Anticommutation bounds for Ising bonds with mixed axes in a field on a 12-site fragment of the triangular lattice

With Pauli matrices X, Y, Z on 12 sites, H is the sum of
−2XᵢXⱼ on i–j = 1–3, 1–4, 2–6, 2–7, 3–4, 4–8, 5–6, 6–7, 9–10, 10–11, 10–12, 11–12
−ZᵢZⱼ on i–j = 4–5, 5–8, 5–9, 6–9, 8–9, 8–10
−2Zᵢ on every site
Bound its lowest eigenvalue E₀.

Bounds, including those on the stars' eigenvalues, are rounded outwards (lower ones down, upper ones up). Percentages come from the printed bounds.

The 30 terms alone give E₀ ≥ −24×2 − 6×1 = −54. If strings P anticommute in pairs, (Σ cP)² = Σ c². Split H into such groups, and add up their minima:
  −2X₁X₃ − 2Z₁ ≥ −√8
  −2X₁X₄ − 2Z₄ ≥ −√8
  −2X₂X₆ − 2Z₆ ≥ −√8
  −2X₂X₇ − 2Z₂ ≥ −√8
  −2X₃X₄ − 2Z₃ ≥ −√8
  −2X₄X₈ − 2Z₈ ≥ −√8
  −2X₅X₆ − 2Z₅ ≥ −√8
  −2X₆X₇ − 2Z₇ ≥ −√8
  −2X₉X₁₀ − 2Z₉ ≥ −√8
  −2X₁₀X₁₁ − 2Z₁₀ ≥ −√8
  −2X₁₀X₁₂ − 2Z₁₂ ≥ −√8
  −2X₁₁X₁₂ − 2Z₁₁ ≥ −√8
  the 6 terms left, one by one, ≥ −6
So E₀ ≥ −12×√8 − 6×1 ≥ −39.942.

Halving some terms between two groups does better:
  −2X₁X₃ − 2Z₃ ≥ −√8
  −2X₁X₄ − 2Z₁ ≥ −√8
  −2X₂X₆ − 2Z₆ ≥ −√8
  −2X₂X₇ − 2Z₂ ≥ −√8
  −X₃X₄ − Z₄Z₅ ≥ −√2
  −X₃X₄ − 2Z₄ ≥ −√5
  −X₄X₈ − Z₈Z₉ ≥ −√2
  −X₄X₈ − 2Z₈ ≥ −√5
  −X₅X₆ − Z₅Z₈ ≥ −√2
  −X₅X₆ − 2Z₅ ≥ −√5
  −X₆X₇ − Z₆Z₉ ≥ −√2
  −X₆X₇ − 2Z₇ ≥ −√5
  −X₉X₁₀ − Z₅Z₉ ≥ −√2
  −X₉X₁₀ − 2Z₉ ≥ −√5
  −X₁₀X₁₁ − Z₈Z₁₀ ≥ −√2
  −X₁₀X₁₁ − 2Z₁₁ ≥ −√5
  −2X₁₀X₁₂ − 2Z₁₀ ≥ −√8
  −2X₁₁X₁₂ − 2Z₁₂ ≥ −√8
So E₀ ≥ −6×√8 − 6×√2 − 6×√5 ≥ −38.873.

Or split H into stars, each with the field on a site and half of each of its bonds. Their lowest eigenvalues are at least −2.829 for {1,2,3,7,11,12}, −3.906 for {4,6,10} and −3.641 for {5,8,9}, so E₀ ≥ −39.615.

From above, take a stabilizer state with Z₁ = Z₂ = Z₃ = Z₄ = Z₅ = Z₆ = Z₇ = Z₈ = Z₉ = Z₁₀ = Z₁₁ = Z₁₂ = +1. Then Z₄Z₅ = Z₄·Z₅ = +1, Z₅Z₈ = Z₅·Z₈ = +1, Z₅Z₉ = Z₅·Z₉ = +1, Z₆Z₉ = Z₆·Z₉ = +1, Z₈Z₉ = Z₈·Z₉ = +1 and Z₈Z₁₀ = Z₈·Z₁₀ = +1. The other 12 terms average 0, as each anticommutes with one of these (X₁X₃ with Z₁, X₁X₄ with Z₁, X₂X₆ with Z₂, X₂X₇ with Z₂, X₃X₄ with Z₃, X₄X₈ with Z₄, X₅X₆ with Z₅, X₆X₇ with Z₆, …). So E₀ ≤ −12×2 − 6×1 = −30.

A Lanczos vector on 4096 states certifies E₀ ≤ −36.07021. Relative to that upper bound, the groups are 7.8% off, the stars 9.8% and the stabilizer state 17%. A moment bound minimizes ⟨H⟩ requiring only ⟨O†O⟩ ≥ 0, for O in the span of 1 and:
  the 36 single Paulis (24 moments after symmetry): E₀ ≥ −38.308, 6.2% off
  the 30 terms, knowing only which anticommute (Lovász): E₀ ≥ −38.476, 6.7% off
  the terms, with their true products (80 moments): E₀ ≥ −36.746, 1.9% off
  + all strings on a site or bond (292 moments, 0.4 s): E₀ ≥ −36.0718, 0.0044% off
  + products of touching terms (384 moments, 0.8 s): E₀ ≥ −36.0704, <0.001% off
  + products of any two terms (1885 moments, 38 s): E₀ ≥ −36.0703, <0.001% off

Uncertified means of each type of term:
term | Lovász | last relaxation | a ground state
XX | 0.627 | 0.532 | 0.532
ZZ | 0.796 | 0.797 | 0.797
Z | 0.777 | 0.772 | 0.772